Anticommutation bounds for the Kitaev–Heisenberg model on a ring of 7 with a dangling site on each vertex

With Pauli matrices X, Y, Z on 14 sites, H is the sum of
−3XᵢXⱼ − YᵢYⱼ − ZᵢZⱼ on i–j = 1–8, 2–3, 4–11, 5–12, 6–7
−XᵢXⱼ − 3YᵢYⱼ − ZᵢZⱼ on i–j = 1–7, 2–9, 3–10, 4–5, 6–13
−XᵢXⱼ − YᵢYⱼ − 3ZᵢZⱼ on i–j = 1–2, 3–4, 5–6, 7–14
Bound its lowest eigenvalue E₀.

Bounds, including those on the stars' eigenvalues, are rounded outwards (lower ones down, upper ones up). Percentages come from the printed bounds.

The 42 terms alone give E₀ ≥ −14×3 − 28×1 = −70. If strings P anticommute in pairs, (Σ cP)² = Σ c². Split H into such groups, and add up their minima:
  −3X₁X₈ − Z₁Z₇ − Y₁Y₂ ≥ −√11
  −3X₂X₃ − 3Y₂Y₉ − 3Z₁Z₂ ≥ −√27
  −Y₂Y₃ − Z₂Z₉ − X₁X₂ ≥ −√3
  −Z₂Z₃ − 3Y₃Y₁₀ − X₃X₄ ≥ −√11
  −3X₄X₁₁ − 3Y₄Y₅ − 3Z₃Z₄ ≥ −√27
  −Z₄Z₁₁ − X₄X₅ − Y₃Y₄ ≥ −√3
  −3X₅X₁₂ − Z₄Z₅ − Y₅Y₆ ≥ −√11
  −3X₆X₇ − 3Y₆Y₁₃ − 3Z₅Z₆ ≥ −√27
  −Y₆Y₇ − Z₆Z₁₃ − X₅X₆ ≥ −√3
  −Z₆Z₇ − X₁X₇ − Y₇Y₁₄ ≥ −√3
  −3Y₁Y₇ − 3Z₇Z₁₄ ≥ −√18
  the 10 terms left, one by one, ≥ −10
So E₀ ≥ −3×√11 − 10×1 − 3×√27 − 4×√3 − √18 ≥ −46.710.

Halving some terms between two groups does better:
  −3X₁X₈ − 1.5Y₁Y₇ − 1.5Z₁Z₂ ≥ −√13.5
  −Y₁Y₈ − 0.5Z₁Z₇ − 0.5X₁X₂ ≥ −√1.5
  −Z₁Z₈ − 0.5X₁X₇ − 0.5Y₁Y₂ ≥ −√1.5
  −1.5X₂X₃ − 3Y₂Y₉ − 1.5Z₁Z₂ ≥ −√13.5
  −1.5X₂X₃ − 3Y₃Y₁₀ − 1.5Z₃Z₄ ≥ −√13.5
  −0.5Y₂Y₃ − Z₂Z₉ − 0.5X₁X₂ ≥ −√1.5
  −0.5Y₂Y₃ − Z₃Z₁₀ − 0.5X₃X₄ ≥ −√1.5
  −0.5Z₂Z₃ − X₂X₉ − 0.5Y₁Y₂ ≥ −√1.5
  −0.5Z₂Z₃ − X₃X₁₀ − 0.5Y₃Y₄ ≥ −√1.5
  −3X₄X₁₁ − 1.5Y₄Y₅ − 1.5Z₃Z₄ ≥ −√13.5
  −Y₄Y₁₁ − 0.5Z₄Z₅ − 0.5X₃X₄ ≥ −√1.5
  −Z₄Z₁₁ − 0.5X₄X₅ − 0.5Y₃Y₄ ≥ −√1.5
  −3X₅X₁₂ − 1.5Y₄Y₅ − 1.5Z₅Z₆ ≥ −√13.5
  −Y₅Y₁₂ − 0.5Z₄Z₅ − 0.5X₅X₆ ≥ −√1.5
  −Z₅Z₁₂ − 0.5X₄X₅ − 0.5Y₅Y₆ ≥ −√1.5
  −1.5X₆X₇ − 1.5Y₁Y₇ − 3Z₇Z₁₄ ≥ −√13.5
  −1.5X₆X₇ − 3Y₆Y₁₃ − 1.5Z₅Z₆ ≥ −√13.5
  −0.5Y₆Y₇ − 0.5Z₁Z₇ − X₇X₁₄ ≥ −√1.5
  −0.5Y₆Y₇ − Z₆Z₁₃ − 0.5X₅X₆ ≥ −√1.5
  −0.5Z₆Z₇ − 0.5X₁X₇ − Y₇Y₁₄ ≥ −√1.5
  −0.5Z₆Z₇ − X₆X₁₃ − 0.5Y₅Y₆ ≥ −√1.5
So E₀ ≥ −7×√13.5 − 14×√1.5 ≥ −42.867.

Or split H into stars, each with half of each of one site's bonds. Their lowest eigenvalues are at least −3.062 for {1…7} and −1.501 for {8…14}, so E₀ ≥ −31.941.

From above, take a stabilizer state with Y₁Y₈ = Y₂Y₃ = Y₄Y₁₁ = Y₅Y₁₂ = Y₆Y₇ = Y₁Y₇ = Y₂Y₉ = Y₃Y₁₀ = Y₄Y₅ = Y₆Y₁₃ = Y₁Y₂ = Y₃Y₄ = Y₇Y₁₄ = +1. Then Y₅Y₆ = Y₂Y₃·Y₆Y₇·Y₁Y₇·Y₄Y₅·Y₁Y₂·Y₃Y₄ = +1. The other 28 terms average 0, as each anticommutes with one of these (X₁X₈ with Y₁Y₇, Z₁Z₈ with Y₁Y₇, X₂X₃ with Y₂Y₉, Z₂Z₃ with Y₂Y₉, X₄X₁₁ with Y₄Y₅, Z₄Z₁₁ with Y₄Y₅, X₅X₁₂ with Y₄Y₅, Z₅Z₁₂ with Y₄Y₅, …). So E₀ ≤ −5×3 − 9×1 = −24.

A Lanczos vector on 16,384 states certifies E₀ ≤ −28.10010. Relative to that upper bound, the groups are 53% off, the stars 14% and the stabilizer state 15%. A moment bound minimizes ⟨H⟩ requiring only ⟨O†O⟩ ≥ 0, for O in the span of 1 and:
  the 42 single Paulis (273 moments after symmetry): no gain over −70
  the 42 terms, knowing only which anticommute (Lovász): E₀ ≥ −42.867, 53% off
  the terms, with their true products (735 moments, 0.2 s): E₀ ≥ −30.050, 6.9% off
  + all strings on a site or bond (1743 moments, 2 s): E₀ ≥ −28.908, 2.9% off

Uncertified means of each type of term:
term | Lovász | last relaxation | a ground state
XX on 1–8, 2–3, 4–11, … | 0.653 | 0.630 | 0.647
YY on 1–8, 2–3, 4–11, … | 0.653 | 0.295 | 0.352
ZZ on 1–8, 2–3, 4–11, … | 0.653 | 0.008 | −0.101
XX on 1–7, 2–9, 3–10, … | 0.653 | 0.295 | 0.352
YY on 1–7, 2–9, 3–10, … | 0.653 | 0.630 | 0.647
ZZ on 1–7, 2–9, 3–10, … | 0.653 | 0.008 | −0.101
XX on 1–2, 3–4, 5–6, … | 0.510 | 0.225 | 0.225
YY on 1–2, 3–4, 5–6, … | 0.510 | 0.225 | 0.225
ZZ on 1–2, 3–4, 5–6, … | 0.510 | 0.433 | 0.365